Extended Bose–Hubbard model on the two-sublattice honeycomb lattice at filling 1

Each site of the infinite two-sublattice honeycomb lattice (every bond joins an A to a B) holds any number of bosons, n = b†b. An A site (1/2 of all) has 3 neighbours, and a B site has 3 neighbours.
H = −Σ_⟨ij⟩ K_ij + (2/3) Σ_⟨ij⟩ n_i n_j + Σ u_i, with K_ij = b_i†b_j + h.c. and u = 2n(n − 1), to which B sites add n.
Bound e, the lowest energy per site at mean density ⟨n⟩ = 1.

Bounds and percentage ranges are rounded outwards (lower ends down, upper ends up). Gaps and other percentages come from the printed numbers.

Anderson's bound writes H as a sum of overlapping cluster Hamiltonians h, each at least its lowest level. A chemical potential handles the density: replacing u by v = u − 0.4n shifts e by −0.4. Each h conserves N = Σ n, so small N can be diagonalized (levels at or near the minimum are rounded down, to certified floors). For the tail of large N, h is bounded by a sum of one-site floors, since ±K_ij ≤ n_i + n_j, and n_i n_j ≥ 0.
A bond, from A to B, has h = −K₁₂ + (2/3)n₁n₂ + (1/3)v₁ + (1/3)v₂. On |0, 2⟩, |1, 1⟩, |2, 0⟩ it is [26/15, −√2, 0; −√2, 11/15, −√2; 0, −√2, 16/15]. For N = 0…4 the lowest levels are 0, −0.9805, −0.9806, 0.006, 1.983. For whole n the floor is (2/3)n² − 1.8n ≥ 2n − 5.4 on A and (2/3)n² − (22/15)n ≥ 2n − 4.4 on B, so h ≥ 2N − 9.8, which is at least 0.2 from N = 5 on. So e ≥ 0.4 + 3/2 × (−0.9806) ≥ −1.071.

For the star of bonds around an A site, let h be 0.59u − 1.25n at the centre, plus the mean of 0.28u − 0.5n − 1.29K + 0.9n n_centre over its 3 neighbours. For N = 0…6 the lowest levels are 0, −1.611, −2.117, −2.3112, −2.307, −2.137, −1.812, and none is below −1.341 from there to N = 13. For whole n the floor is 1.18n² − 3.72n ≥ 0.6n − 3.92 on the centre and (14/75)n² − 0.69n ≥ 0.6n − 2.19 on each of 3 tips, so h ≥ 0.6N − 10.49, which is at least −2.09 from N = 14 on.
For the star of bonds around a B site, let h be 0.72u − 1.77n at the centre, plus the mean of 0.41u − 1.02n − 1.71K + 1.1n n_centre over its 3 neighbours. For N = 0…8 the lowest levels are 0, −1.744, −2.564, −3.048, −3.284, −3.2916, −3.082, −2.666, −2.046, and none is below −1.228 from there to N = 14. For whole n the floor is 1.44n² − 4.2n ≥ 1.2n − 5.04 on the centre and (41/150)n² − (71/60)n ≥ 1.2n − 5.16 on each of 3 tips, so h ≥ 1.2N − 20.52, which is at least −2.52 from N = 15 on.
The stars add up to H with u replaced by u − 2.27n, so e ≥ 2.27 + 1/2 × (−2.3112) + 1/2 × (−3.2916) ≥ −0.532.

Trial states bound e from above. The best Gutzwiller product of one-site states that was found has probabilities P(0), P(1), … ≈ 0.172, 0.552, 0.246, 0.029, 0.001, <0.001, … with |⟨b⟩| = 0.99 on A, and 0.316, 0.519, 0.150, 0.014, 0.001, <0.001, … with |⟨b⟩| = 0.88 on B. From its unrounded amplitudes, on-site energy 1.506, neighbours' interaction 0.9813 and hopping −2.6241 give e ≤ −0.136. Products of clusters of 2 sites, holding 1/3 of the bonds, give −0.188. Those of 4 sites, holding 1/2 of the bonds, give −0.217.

In the table, a cluster's bonds first have equal weights within a class, each with its share of its ends. Then each u, n, K_ij and n_i n_j gets its own weight. The chemical potential is optimized for every entry. Sectors up to the listed N are certified one by one, on symmetric states, which hold the lowest level by Perron–Frobenius. A double star is a bond and every bond that touches it. Gaps from the reweighted bounds to −0.217 are relative to T = 2.64, the size of the hopping energy in the cluster product.
clusters | sites | N ≤ | states in the largest sector | e ≥ (equal) | e ≥ (reweighted) | gap | seconds
bonds | 2 | 24 | 25 | −1.071 | −1.071 | 32% | 0.1
stars | 4, 4 | 16 | 204 | −0.557 | −0.527 | 12% | 1
double stars | 6 | 31 | 108528 | −0.491 | −0.445 | 8.6% | 160
hexagons | 6 | 15 | 2706 | −0.519 | −0.519 | 11% | 0.4

Once averaged over the lattice's symmetries, a state has the same ⟨n⟩, ⟨u⟩ and ⟨K⟩ throughout each class, and reweighting exploits that. The optimum of the equally weighted double stars has these uncertified averages:
part | averages | its best share of the class's u or K
α: 1 B site of degree 3 | ⟨n⟩ = 0.87, ⟨u⟩ = 1.65 | 0.91
β: 1 A site of degree 3 | ⟨n⟩ = 1.13, ⟨u⟩ = 1.34 | 0.73
γ: 2 B sites of degree 1 | ⟨n⟩ = 0.87, ⟨u⟩ = 1.51 | 0.09
δ: 2 A sites of degree 1 | ⟨n⟩ = 1.13, ⟨u⟩ = 1.14 | 0.27
1 bond α–β | ⟨K⟩ = 1.70 | 0.53
2 bonds β–γ | ⟨K⟩ = 1.87 | 0.12
2 bonds α–δ | ⟨K⟩ = 1.84 | 0.35
After reweighting, ⟨u⟩ = 1.59 to 1.60 on B sites, ⟨u⟩ = 1.27 on A sites and ⟨K⟩ = 1.82 on bonds. Leaving the weights of n, of u or of the bonds unoptimized gives −0.445, −0.476 or −0.480. With all weights free, also making equivalent sites agree on every P(n) up to n = 4 adds nothing visible. Thus −0.445 ≤ e ≤ −0.217, and the Gutzwiller bound is too high by 3.0% to 12% of T.

With the hopping scaled by s, using reweighted hexagons:
s | e ≥ | Gutzwiller e ≤ | its largest |⟨b⟩|
1/4 | 1.297 | 1.487 | 0.50
1/2 | 0.783 | 1.076 | 0.89
3/4 | 0.153 | 0.500 | 0.96
5/4 | −1.213 | −0.806 | 1.00
3/2 | −1.919 | −1.495 | 1.01
2 | −3.355 | −2.909 | 1.01
As e is concave in s, the true hopping energy at s = 1 is at least (−3.355 + 0.217)/1 = −3.138 and at most (−0.217 − 1.297)/0.75 < −2.018.